The order of levels in a three-term power-law potential in three dimensions

(a) A particle in three dimensions has H = −∇² + V with V = r² − 4/r + 10/r² (ħ²/2m = 1). Let E(n, ℓ) be the level with n radial nodes and angular momentum ℓ ≥ 0. Place E(1, 1) among the nodeless levels E(0, ℓ).
(b) As in (a), with V = 2r² − 4/r + 10/r².

Bounds are rounded outwards (lower ones down, upper ones up). Percentages come from the rounded numbers as printed.

(a) Sector ℓ = 1. Writing ψ = rYf(r), with Y a spherical harmonic, makes f a radial function in 5 dimensions, with ∇²f = f″ + 4f′/r and weight r⁴. The isotonic potential V₀ = r² + 27/(4r²) has levels eₙ = 4n + 8. Since
  r²(V − V₀ + 16/13) = 16r²/13 − 4r + 13/4 = (16/13)(r − 13/8)² ≥ 0
min–max gives E(1, 1) ≥ 12 − 16/13 = 140/13.

Take φ = r^(11/2) e^(−4r) and the orthogonal χ = (r − 2)φ. Matrix elements are taken as (g, Hh) = ∫(g′h′ + Vgh). Averaging over the normalized φ², ⟨rⁿ⁺¹⟩/⟨rⁿ⟩ = (n + 16)/8, so ⟨1/r²⟩ = 32/105, ⟨1/r⟩ = 8/15, ⟨r⟩ = 2, ⟨r²⟩ = 17/4, ⟨r³⟩ = 153/16 and ⟨r⁴⟩ = 2907/128. Then
  (φ, Hφ) = ⟨r² + 16 − 48/r + 161/(4r²)⟩ = 17/4 + 16 − 128/5 + 184/15 = 83/12
  (φ, Hχ) = ⟨r³ − 2r² + 16r − 84 + 567/(4r) − 161/(2r²)⟩ = 153/16 − 17/2 + 32 − 84 + 378/5 − 368/15 = 31/240
  (χ, Hχ) = ⟨r⁴ − 4r³ + 20r² − 120r + 1297/4 − 375/r + 161/r²⟩ = 2907/128 − 153/4 + 85 − 240 + 1297/4 − 200 + 736/15 = 5333/1920
  ‖χ‖² = ⟨r² − 4r + 4⟩ = 17/4 − 8 + 4 = 1/4
The Ritz values solve (E − 83/12)(E − 5333/480) = 961/14400, so E(0, 1) ≤ 8653/960 − √((671/320)² + 961/14400) < 6.91 and E(1, 1) ≤ 8653/960 + √((671/320)² + 961/14400) < 11.13.

Sector ℓ = 3, where ψ = r³f(r) times a harmonic and the weight is r⁸. Take f = φ = r^(11/2) e^(−9r/2), so that f′/φ = 11/(2r) − 9/2. Averaging over the normalized φ², ⟨rⁿ⁺¹⟩/⟨rⁿ⟩ = (n + 20)/9, so ⟨1/r²⟩ = 9/38, ⟨1/r⟩ = 9/19 and ⟨r²⟩ = 140/27. Then
  kinetic = ⟨81/4 − 99/(2r) + 121/(4r²)⟩ = 81/4 − 891/38 + 1089/152 = 603/152
  potential = ⟨r² − 4/r + 10/r²⟩ = 140/27 − 36/19 + 45/19 = 2903/513
and E(0, 3) ≤ 603/152 + 2903/513 = 39505/4104 < 9.63.

Sector ℓ = 4, where ψ = r⁴f(r) times a harmonic and the weight is r¹⁰. Here H ≥ inf U with U = V + div W − W² and div W = W′ + 10W/r. For W = r − 3/(5r),
  div W = 11 − 27/(5r²) and W² = r² − 6/5 + 9/(25r²)
  U = 61/5 − 4/r + 106/(25r²)
  r²(U − 45/4) = 19r²/20 − 4r + 106/25 = (19/20)(r − 40/19)² + 14/475 ≥ 0
so E(0, 4) ≥ 45/4 = 11.25.

So E(0, 3) < E(1, 1) < E(0, 4), with 10.76 ≤ E(1, 1) ≤ 11.13, a width of 8.9% of its numerical height above E(0, 1). Numerically (uncertified), E(1, 1) ≈ 11.000, E(0, 1) ≈ 6.865, E(0, 3) ≈ 9.600 and E(0, 4) ≈ 11.302.

(b) Sector ℓ = 1. Writing ψ = rYf(r), with Y a spherical harmonic, makes f a radial function in 5 dimensions, with ∇²f = f″ + 4f′/r and weight r⁴. The isotonic potential V₀ = 19881r²/10000 + 2821/(400r²) has levels eₙ = (141/100)(4n + 81/10). Since
  r²(V − V₀ + 34/25) = 119r⁴/10000 + 34r²/25 − 4r + 1179/400 = (1600/1179)(r − 1179/800)² + 119r⁴/10000 + 86r²/29475 ≥ 0
min–max gives E(1, 1) ≥ 17061/1000 − 34/25 = 15701/1000.

Take φ = r⁶ e^(−5r) and the orthogonal χ = (r − 17/10)φ. Averaging over the normalized φ², ⟨rⁿ⁺¹⟩/⟨rⁿ⟩ = (n + 17)/10, so ⟨1/r²⟩ = 5/12, ⟨1/r⟩ = 5/8, ⟨r⟩ = 17/10, ⟨r²⟩ = 153/50, ⟨r³⟩ = 2907/500 and ⟨r⁴⟩ = 2907/250. Then
  (φ, Hφ) = ⟨2r² + 25 − 64/r + 46/r²⟩ = 153/25 + 25 − 40 + 115/6 = 1543/150
  (φ, Hχ) = ⟨2r³ − 17r²/5 + 25r − 223/2 + 804/(5r) − 391/(5r²)⟩ = 2907/250 − 2601/250 + 85/2 − 223/2 + 201/2 − 391/12 = 211/1500
  (χ, Hχ) = ⟨2r⁴ − 34r³/5 + 1539r²/50 − 159r + 7317/20 − 9044/(25r) + 6647/(50r²)⟩ = 2907/125 − 49419/1250 + 235467/2500 − 2703/10 + 7317/20 − 2261/10 + 6647/120 = 41239/15000
  ‖χ‖² = ⟨r² − 17r/5 + 289/100⟩ = 153/50 − 289/50 + 289/100 = 17/100
The Ritz values solve (E − 1543/150)(E − 41239/2550) = 44521/382500, so E(0, 1) ≤ 2249/170 − √((3752/1275)² + 44521/382500) < 10.27 and E(1, 1) ≤ 2249/170 + √((3752/1275)² + 44521/382500) < 16.20.

Sector ℓ = 3, where ψ = r³f(r) times a harmonic and the weight is r⁸. Take f = φ = r⁵ e^(−5r), so that f′/φ = 5/r − 5. Averaging over the normalized φ², ⟨rⁿ⁺¹⟩/⟨rⁿ⟩ = (n + 19)/10, so ⟨1/r²⟩ = 50/153, ⟨1/r⟩ = 5/9 and ⟨r²⟩ = 19/5. Then
  kinetic = ⟨25 − 50/r + 25/r²⟩ = 25 − 250/9 + 1250/153 = 275/51
  potential = ⟨2r² − 4/r + 10/r²⟩ = 38/5 − 20/9 + 500/153 = 6614/765
and E(0, 3) ≤ 275/51 + 6614/765 = 10739/765 < 14.04.

Sector ℓ = 4, where ψ = r⁴f(r) times a harmonic and the weight is r¹⁰. Here H ≥ inf U with U = V + div W − W² and div W = W′ + 10W/r. For W = 141r/100 − 16/(25r),
  div W = 1551/100 − 144/(25r²) and W² = 19881r²/10000 − 1128/625 + 256/(625r²)
  U = 119r²/10000 + 43287/2500 − 4/r + 2394/(625r²)
  r²(U − 1631/100) = 119r⁴/10000 + 628r²/625 − 4r + 2394/625 = (r − 2)²(119r²/10000 + 119r/2500 + 369/2500) + (r − 9/5)² ≥ 0
so E(0, 4) ≥ 1631/100 = 16.31.

So E(0, 3) < E(1, 1) < E(0, 4), with 15.70 ≤ E(1, 1) ≤ 16.20, a width of 8.6% of its numerical height above E(0, 1). Numerically (uncertified), E(1, 1) ≈ 16.016, E(0, 1) ≈ 10.203, E(0, 3) ≈ 13.997 and E(0, 4) ≈ 16.372.